Moment hierarchy for a compass-type model on the J₁–J₂ honeycomb lattice, K = (1, 1)

Spins 1/2 with Pauli matrices σ = (X, Y, Z) sit on the infinite J₁–J₂ honeycomb lattice. Its 2D cell has two sites (A1, A2), and A2(−1,0) is A2 shifted by (−1,0) cells. Each cell's nine bonds form two symmetry classes:
class 1, K₁ = 1: x-bonds A1–A2, A1–A2(−1,0), A1–A2(0,−1) (first neighbours, making a connected net)
class 2, K₂ = 1: y-bonds A1–A1(1,0), A1–A1(0,1), A1–A1(1,−1); z-bonds A2–A2(1,0), A2–A2(0,1), A2–A2(1,−1) (second neighbours, making separate nets)
H = Σ K σᵞᵢσᵞⱼ counts each bond once. Here γ is the bond's own axis. Bound the ground-state energy per site, e.

Bounds and proved ranges are rounded outwards (lower ends down, upper ends up). Gaps and percentages come from the printed numbers.

Let k₁, k₂ be the means of ⟨σᵞσᵞ⟩ over each class. Then e = 1.5 k₁ + 3k₂. A symmetry that permutes the bonds' axes permutes X, Y and Z with them, by a rotation that includes time reversal if the permutation is odd. Squares give a first bound. Products are symmetrized, so that anticommuting strings cancel, and a string outside H is bounded by ±1.
Call A1 site 0 and A2, A2(−1,0), A2(0,−1), A1(1,0), A1(−1,0), A1(0,1), A1(0,−1), A1(1,−1), A1(−1,1) sites 1 to 9, with T₁ = X₀X₁+X₀X₂+X₀X₃ and T₂ = Y₀Y₄+Y₀Y₅+Y₀Y₆+Y₀Y₇+Y₀Y₈+Y₀Y₉. For V = 4.65 + T₁ + 0.85 T₂,
  0 ≤ V² = 21.6225 + 9.3 T₁ + 7.905 T₂ + T₁² + 1.7 T₁T₂ + 0.7225 T₂².
On average T₁ = 3k₁, T₂ = 6k₂, T₁² ≤ 9, T₁T₂ = 0 and T₂² ≤ 24 + 12k₂, so 27.9 k₁ + 56.1 k₂ ≥ −47.9625.
Multiplying by 0.05348 gives e ≥ −2.56504 + R, with the remainder R = 0.00791 k₁ − 0.00023 k₂ (rounded away from zero). Since k₁ ≥ −1 and k₂ ≤ 1, R ≥ −0.00814. So e ≥ −2.5732.

Any state bounds e from above. These repeat a unit along the given cell vectors, perhaps with commuting or disjoint gates on top, so that interval arithmetic can evaluate them on the infinite lattice.
optimized unit | repeated by | e ≤
two unentangled spins | (1,0) (0,1) | −1.5 + 10⁻⁶
two spins with 9 commuting gates exp(−iθSᶻSᶻ), one a bond, in local axes | (1,0) (0,1) | −1.6839
one 16-site cluster | (3,−2) (1,2) | −1.6223
one 16-site cluster joined by four 4-site gates | (3,−2) (1,2) | −1.6736

The matrix ⟨P†Q⟩ over any list of operators is positive semidefinite in every state. A ground state averaged over symmetries keeps its energy, so entries can be equated under translations and 12 point operations, and many vanish or coincide by spin symmetries and time reversal. Optimizing over the remaining entries, or moments, is a semidefinite program, whose dual certificate is verified in interval arithmetic. The list is centred on A1, with 1 included, and reach is the sum of an operator's sites' distances from the centre, in bonds. For example, with A1, A2, A1(1,0), A2(−1,0) as sites 0 to 3, the matrix's real part includes
P \ Q | X₀ | X₁ | X₃ | iZ₀Y₂
X₀ | 1 | k₁ | k₁ | k₂
X₁ | k₁ | 1 | ⟨X₁X₃⟩ | 0
X₃ | k₁ | ⟨X₁X₃⟩ | 1 | 0
iZ₀Y₂ | k₂ | 0 | 0 | 1

rung | operators added (how many) | moments | e ≥ | relative gap to −1.6839 | uncertified k₁, k₂ | seconds
1 | X, Y, Z to reach 1 (30); H's own bond strings to reach 1 (9) | 12 | −2.2380 | 33% | −0.75, −0.37 | <0.1
2 | X, Y, Z to reach 2 (93); H's own bond strings to reach 2 (24) | 61 | −2.0936 | 24% | −0.80, −0.30 | <0.1
3 | other Pauli strings on bonds to reach 2 (192) | 282 | −1.8035 | 7.1% | −0.76, −0.22 | 0.2
4 | products of spins two steps apart to reach 2 (378) | 1220 | −1.7842 | 6.0% | −0.75, −0.22 | 1
5 | three-spin products to reach 2 (972) | 1220 | −1.7430 | 3.5% | −0.79, −0.18 | 2
6 | X, Y, Z to reach 3 (192); H's own bond strings to reach 5 (177); other Pauli strings on bonds to reach 3 (528) | 4793 | −1.7234 | 2.3% | −0.83, −0.16 | 60
Three-spin products live on connected triples.

Starting from rung 5's −1.7430, each group of operators is either dropped or extended by one shell, and the extensions' gains were used to choose rung 6:
operators | e ≥ if dropped | next reach (how many) | moments | e ≥ if extended
X, Y, Z | −1.7430 | 3 (192) | 3011 | −1.7387
H's own bond strings | −1.7430 | 3 (66) | 1480 | −1.7360
other Pauli strings on bonds | −1.7477 | 3 (528) | 2495 | −1.7275
products of spins two steps apart | −1.7536 | not run | – | –
three-spin products | −1.7842 | not run | – | –
Dropping three-spin products costs most, 0.0412 or 70% of that rung's gap. Of the extensions that were run, that of other Pauli strings on bonds gains most, 0.0155 or 26% of that rung's gap. Adding other Pauli strings on bonds gained 0.2901 at first, but only 0.0047 of that is lost by dropping them now.

Rung 6 raises the −2.5732 worked out above to −1.7234, with a separate certificate that isn't printed. So −1.7234 ≤ e ≤ −1.6839, which is 0.1839 to 0.2234 below the unentangled state's −1.5. Diagonalizing 16 sites with periods (3,−2) (1,2) gives an uncertified −1.6695, which the upper bound rules out for the infinite lattice. Minimizing and maximizing a mean under rung 5 and e ≤ −1.6839 bounds it too.
symmetry-averaged mean | rung 6, uncertified | best trial state | proved range
k₁ | −0.830 | −0.911 | −0.953 to −0.560
k₂ | −0.160 | −0.106 | −0.281 to −0.085

At other values of K₂, rung 5 and a state with commuting gates, its repeating unit and angles chosen afresh for each row, give these bounds, beside the rung's uncertified means:
K₂ | e ≥ | e ≤ | relative gap | k₁ | k₂
0.25 | −1.5147 | −1.5143 | 0.026% | −0.99 | −0.04
0.5 | −1.5570 | −1.5532 | 0.24% | −0.96 | −0.08
0.75 | −1.6295 | −1.6110 | 1.1% | −0.91 | −0.12
1.25 | −1.9057 | −1.7687 | 7.7% | −0.66 | −0.25
1.5 | −2.1054 | −1.9092 | 10% | −0.56 | −0.28
2 | −2.5537 | −2.3248 | 9.8% | −0.46 | −0.31